Consistent marginals for a spin-1 Heisenberg strip with two sites, two triangles and three squares per cell

Each cell n ∈ ℤ has spins aₙ and bₙ of length 1 (ħ = 1), and

H = Σₙ [0.25 (aₙ·bₙ + bₙ·aₙ₊₁ + aₙ·bₙ₊₁ + bₙ·aₙ₊₂) + aₙ·aₙ₊₂].

Bound the ground-state energy per cell, e, by requiring a cluster's density matrix to look translation invariant.

Gaps and percentages come from the printed, rounded numbers, unless stated otherwise. A tiny safety margin can put a bound just below a level that is a round number.

On the consecutive sites a₁, b₁, a₂, b₂, a₃, b₃ (written a₁…b₃), sharing each term equally among its copies gives

K = (1/12) (a₁·b₁ + a₂·b₂ + a₃·b₃) + (1/8) (b₁·a₂ + b₂·a₃ + a₁·b₂ + a₂·b₃) + (1/4) b₁·a₃ + a₁·a₃,

whose translates add up to H. The lowest sectors of K begin at −2.366 for total spin 0 (15 multiplets), −2.435 for 1 (36) and −2.513 for 2 (40). So e ≥ −2.513 (bounds are verified and rounded outwards). Averaged over translations, the true state has the same reduced density matrix (marginal) on a₁…b₂ and a₂…b₃, and minimizing ⟨K⟩ under that condition raises the bound to −2. To see what matters, each row below requires one more operator to have the same mean on all its copies in the cluster. Each was picked for its gain and simplicity, from up to 13 tried at that step.

operator | copies' means in the previous optimal density matrix | e ≥ | part of the full gain so far | lost if only this row is dropped (from unrounded values)
aₙ·bₙ | 0.50, −1.17, −0.42 | −2.375 | 27% | 48%
bₙ·aₙ₊₁ | −1.50, 0.00 | −2.276 | 46% | 53%
aₙ·bₙ₊₁ | 0.38, −1.97 | −2 | 100% | 54%

The multipliers of these conditions add terms that cancel between translates. Rounded, they give the certificate

K′ = 0.25 a₁·b₁ + 0.25 b₂·a₃ + 0.25 a₁·b₂ + 0.25 b₁·a₃ + a₁·a₃.

The cluster also holds a₂ and b₃, which this operator leaves free but the sectors count. The lowest sectors of K′ begin at −2.00000 for total spin 0, −2.00000 for 1, −2.00000 for 2, −2 for 3 and −2 for 4. So e ≥ −2.00001. The last row's −2 was confirmed in exact arithmetic, in a separate certificate.

Matrix-product states of bond dimension χ give e ≤ −1.282 (χ = 2), −1.440 (χ = 4), −1.464 (χ = 8), −1.479 (χ = 16) and −1.486 (χ = 32). The best product state found has −1.125, so the correlation energy is about 0.361. The table's three lower bounds impose no condition, equal means for the terms of H, and equal marginals. The gap from the third to −1.486 is given relative to the correlation energy.

best cluster tried of each length | states | no condition | terms of H | marginals | gap | time
a₁…a₃ | 243 | −2.391 | −2 | −2 | 142% | 0.4 s
a₁…b₃ | 729 | −2.513 | −2 | −2 | 142% | 0.2 s
a₁…a₄ | 2187 | −2.143 | −2.00001 | −2.00001 | 142% | 0.5 s
a₁…b₄ | 6561 | −2.138 | −2.00001 | −2.00001 | 142% | 6 s

Hence −2 ≤ e ≤ −1.486. The lower bound comes from the marginals on a₁…a₃, by a separate certificate that is not printed. On a₁…b₄, operators outside H add nothing to the digits of −2.00001.

uncertified mean | optimum on 6 spins | on 8 | trial state
aₙ·bₙ | 0.000 | 0.000 | −0.256
bₙ·aₙ₊₁ | 0.000 | 0.000 | −0.256
aₙ·bₙ₊₁ | 0.000 | 0.000 | −0.237
bₙ·aₙ₊₂ | 0.000 | 0.000 | −0.237
aₙ·aₙ₊₂ | −2.000 | −2.000 | −1.240

The optimum has entropy 6.24 bits on a₁…b₃ but 6.33 on a₁…b₂, a drop that no translation-invariant state can have. On a₁…b₄ the drop is 0.24 bits.

With coefficient g on O = aₙ·aₙ₊₂, equal marginals within a₁…a₄ and freshly optimized trial states with χ ≤ 16 give:

g | e ≥ | e ≤ | product state | gap | ⟨O⟩ at the optimum | in the trial state
0.25 | −1.001 | −0.973 | −0.750 | 13% | 0.386 | 0.745
0.5 | −1.181 | −0.958 | −0.750 | 107% | −1.026 | −0.651
1 | −2.00001 | −1.479 | −1.125 | 147% | −2.000 | −1.238
1.5 | −3.001 | −2.126 | −1.583 | 161% | −2.000 | −1.330
2 | −4.001 | −2.799 | −2.063 | 163% | −2.000 | −1.357